Weighted clusters for the spin-1/2 Heisenberg model in a field on the stacked kagome lattice, J = (1, 1), h = 1.5

Spins 1/2 sit on the infinite stacked kagome lattice (identical layers directly above each other). Its 3D cell has three sites (A1 to A3), and A2(0,1,0) is A2 shifted by (0,1,0) cells. Each cell's nine bonds form two symmetry classes:
class 1, J₁ = 1: A1–A2, A1–A2(0,1,0), A1–A3, A1–A3(−1,1,0), A2–A3, A2–A3(−1,0,0) (in a layer, making sheets)
class 2, J₂ = 1: A1–A1(0,0,1), A2–A2(0,0,1), A3–A3(0,0,1) (between layers, making chains)
H = Σ J Sᵢ·Sⱼ − h Σ Sᶻᵢ counts each bond once, with h = 1.5 and ħ = 1. Bound the ground-state energy per site, e.

Bounds are rounded outwards (lower ones down, upper ones up). Unless stated otherwise, gaps and percentages come from the printed numbers.

Let c₁, c₂ be the means of ⟨S·S⟩ over each class and m that of ⟨Sᶻ⟩ over the sites. Then e = 2c₁ + c₂ − 1.5 m. Let each bond take the field 0.25 |J| from each end. One bond splits by its total Sᶻ, with levels −0.75, 0.25, 0, 0.5. Term by term, e ≥ −3 × 0.75 = −2.2500.

Any state bounds e from above. These repeat a unit along the given cell vectors, perhaps with commuting or disjoint gates on top, so that interval arithmetic can evaluate them on the infinite lattice.
optimized unit | repeated by | e ≤
six unentangled spins | (1,0,0) (0,1,0) (0,0,2) | −0.6125 + 10⁻⁶
six spins with 18 commuting gates exp(−iθSᶻSᶻ), one a bond, in local axes | (1,0,0) (0,1,0) (0,0,2) | −0.7245
one 12-site cluster | (1,0,0) (0,1,2) (0,1,−2) | −0.6967
one 12-site cluster joined by four 3-site gates | (1,0,0) (0,1,0) (0,0,4) | −0.7307

For Anderson's cluster bound, spread one cell's total couplings, 6 for c₁, 3 for c₂ and −4.5 for m, over the matching terms in a cluster, to make an operator W. Averaged over its symmetry copies, ⟨W⟩ = 3e in the ground state, so e ≥ λ/3 for its lowest eigenvalue λ. The weights can be tuned, and other terms added with weights that cancel over equivalent places, since neither changes that average. These are six of 42 clusters tried with tuned weights, each the best trade-off of bound and simplicity in its size range, except V, picked as a weaker contrast:
I, a class-1 triangle with two of its twelve neighbours: A1, A2, A3, A2(0,0,1), A2(0,0,−1)
II, A1 with its six neighbours: A1, A1(0,0,1), A1(0,0,−1), A2, A3, A2(0,1,0), A3(−1,1,0)
III, A1 with its six neighbours and two further sites: A1, A2, A3, A2(0,1,0), A3(−1,1,0), A1(0,0,1), A1(0,0,−1), A2(0,0,1), A2(0,0,−1)
IV, a class-2 bond with its ten neighbours: A1, A1(0,0,1), A1(0,0,−1), A1(0,0,2), A2, A3, A2(0,1,0), A2(0,0,1), A3(0,0,1), A2(0,1,1), A3(−1,1,0), A3(−1,1,1)
V, a square with six of its 14 neighbours and two further sites: A1, A2, A2(0,0,1), A1(0,0,1), A3, A3(0,0,1), A3(0,0,−1), A3(0,0,2), A1(0,0,−1), A2(0,0,−1), A1(0,0,2), A2(0,0,2)
VI, a class-2 bond with its ten neighbours and two further sites: A1, A1(0,0,1), A2, A2(0,0,1), A3, A3(0,0,1), A2(0,1,0), A2(0,1,1), A3(−1,1,0), A3(−1,1,1), A1(0,0,−1), A1(0,0,2), A2(0,0,−1), A3(0,0,−1)

The table has certified lower bounds on e, with the number of free weights in brackets. The gap is from a row's best bound to the best trial state's energy, relative to that energy's magnitude, 0.7307.
cluster | sites | bonds by class | equal weights | tuned weights | added pair terms | added three-site terms | gap | seconds
I | 5 | 3+2 | −1.1658 | −0.9654 (3) | −0.9627 (5) | −0.9621 (6) | 32% | 0.1
II | 7 | 6+2 | −1.1563 | −0.8880 (3) | −0.8816 (5) | −0.8782 (6) | 20% | 0.6
III | 9 | 8+4 | −1.0950 | −0.8788 (13) | −0.8642 (43) | −0.8507 (157) | 16% | 4
IV | 12 | 12+7 | −0.9681 | −0.8569 (5) | −0.8387 (15) | −0.8248 (48) | 13% | 7
V | 12 | 12+9 | −0.8965 | −0.8765 (3) | −0.8750 (9) | −0.8708 (39) | 19% | 6
VI | 14 | 15+9 | −0.9328 | −0.8479 (22) | −0.8295 (98) | not run | 14% | 36
On IV, tuned weights close 47% of the gap from −0.9681, added pair terms 7.7% and added three-site terms 5.9%.

Number the sites of IV from 1 to 12. Each row's terms share its weight evenly.
for | terms | equal weight | mean in a ground state of that W | tuned weight
c₁ | 1–5, 1–6, 1–7, 1–11, 2–8, 2–9, 2–10, 2–12 | 4 | −0.167 | 4.72
c₁ | 5–6, 7–11, 8–9, 10–12 | 2 | −0.276 | 1.28
c₂ | 1–2 | 3/7 | −0.434 | 1.34
c₂ | 1–3, 2–4 | 6/7 | −0.189 | 1.27
c₂ | 5–8, 6–9, 7–10, 11–12 | 12/7 | −0.561 | 0.39
m | 1, 2 | −0.75 | 0.008 | −2.62
m | 3, 4 | −0.75 | 0.436 | −0.39
m | 5, 6, 7, 8, 9, 10, 11, 12 | −3 | 0.014 | −1.49
Equal weights let m be 0.008 on site 1 but 0.436 on the equivalent site 3. Tuning gives these two terms the weights −1.3 and −0.20, and both means become 0.114 in a mixture of the tuned W's lowest states. For total Sᶻ = −1, 0, 1, 2, 3, W's lowest levels are −2.3681, −2.5703, −2.5709, −2.5701, −2.4388, and no other sector goes below the least of them. With these rounded weights, interval Cholesky factorization proves W ≥ −2.5710, so e ≥ −0.8570. The table's −0.8569 comes from a separate certificate, with the weights tuned to seven decimals.

That optimum still tells apart operators that the lattice makes equivalent. Added terms equalize the sets (a), (b) and (c) in turn, each the best of up to four tried, using six of the ten further free weights.
set | added terms | mean just before its turn | weight
(a) | SˣSˣ + SʸSʸ on 1–8, 1–9, 1–10, 1–12, 2–5, 2–6, 2–7, 2–11 | 0.087 | −0.28
(a) | SˣSˣ + SʸSʸ on 3–5, 3–6, 3–7, 3–11, 4–8, 4–9, 4–10, 4–12 | 0.104 | 1.31
(a) | SˣSˣ + SʸSʸ on 5–9, 6–8, 7–12, 10–11 | 0.033 | −1.03
(b) | Sᶻ₁Sᶻ₈, Sᶻ₁Sᶻ₉, Sᶻ₁Sᶻ₁₀, Sᶻ₁Sᶻ₁₂, Sᶻ₂Sᶻ₅, Sᶻ₂Sᶻ₆, Sᶻ₂Sᶻ₇, Sᶻ₂Sᶻ₁₁ | 0.056 | 0.73
(b) | Sᶻ₃Sᶻ₅, Sᶻ₃Sᶻ₆, Sᶻ₃Sᶻ₇, Sᶻ₃Sᶻ₁₁, Sᶻ₄Sᶻ₈, Sᶻ₄Sᶻ₉, Sᶻ₄Sᶻ₁₀, Sᶻ₄Sᶻ₁₂ | 0.054 | 0.04
(b) | Sᶻ₅Sᶻ₉, Sᶻ₇Sᶻ₁₂, Sᶻ₆Sᶻ₈, Sᶻ₁₀Sᶻ₁₁ | 0.008 | −0.77
(c) | Sᶻ₁Sᶻ₂ | −0.095 | 1.03
(c) | Sᶻ₂Sᶻ₄, Sᶻ₁Sᶻ₃ | −0.100 | −1.58
(c) | Sᶻ₅Sᶻ₈, Sᶻ₆Sᶻ₉, Sᶻ₇Sᶻ₁₀, Sᶻ₁₁Sᶻ₁₂ | −0.081 | 0.55
The eight earlier weights are now 5.34, 0.66, 1.1, 1.9, 0, −2.86, −0.24, −1.4. With this rounding, W ≥ −2.5198, so e ≥ −0.8400, a gain of 0.017. With unrounded weights, the three steps bring 28%, 57% and 15% of the gain. The table's −0.8387 comes from a separate certificate, with all 15 free weights tuned to seven decimals.

The best lower bound is the table's entry for IV with added three-site terms, whose certificate isn't printed. So −0.8248 ≤ e ≤ −0.7307, which is 0.1182 to 0.2123 below the unentangled state's −0.6125. Diagonalizing 15 sites with periods (1,0,1) (1,−1,−1) (0,1,−3) gives an uncertified −0.7227, which the upper bound rules out for the infinite lattice.
uncertified mean | optimum of cluster IV | best trial state | difference × coefficient in e
c₁ | −0.1715 | −0.1384 | 0.0662
c₂ | −0.3344 | −0.2745 | 0.0599
m | 0.0986 | 0.1196 | −0.0315
The last column adds up to 0.0946, which differs from cluster IV's gap of 0.0941 as its optimum's means are only approximate.

Retuning cluster IV, without added terms, at other values of h gives these bounds, beside its uncertified means:
h | e ≥ | c₁ | c₂ | m
0 | −0.7817 | −0.18 | −0.42 | 0.00
0.5 | −0.7865 | −0.18 | −0.40 | 0.03
1 | −0.8103 | −0.18 | −0.38 | 0.07
2 | −0.9187 | −0.17 | −0.30 | 0.14
2.5 | −0.9999 | −0.15 | −0.24 | 0.18
3.5 | −1.2219 | −0.05 | −0.14 | 0.28
Used as a trial state at another h, the original ground state has energy e + (−m)(h − 1.5), which can't be below that row's bound. Since e ≤ −0.7307, h = 3.5 gives m ≤ (−1.2219 + 0.7307)/(−2) ≤ 0.246 and h = 0 gives m ≥ (−0.7817 + 0.7307)/1.5 ≥ −0.034.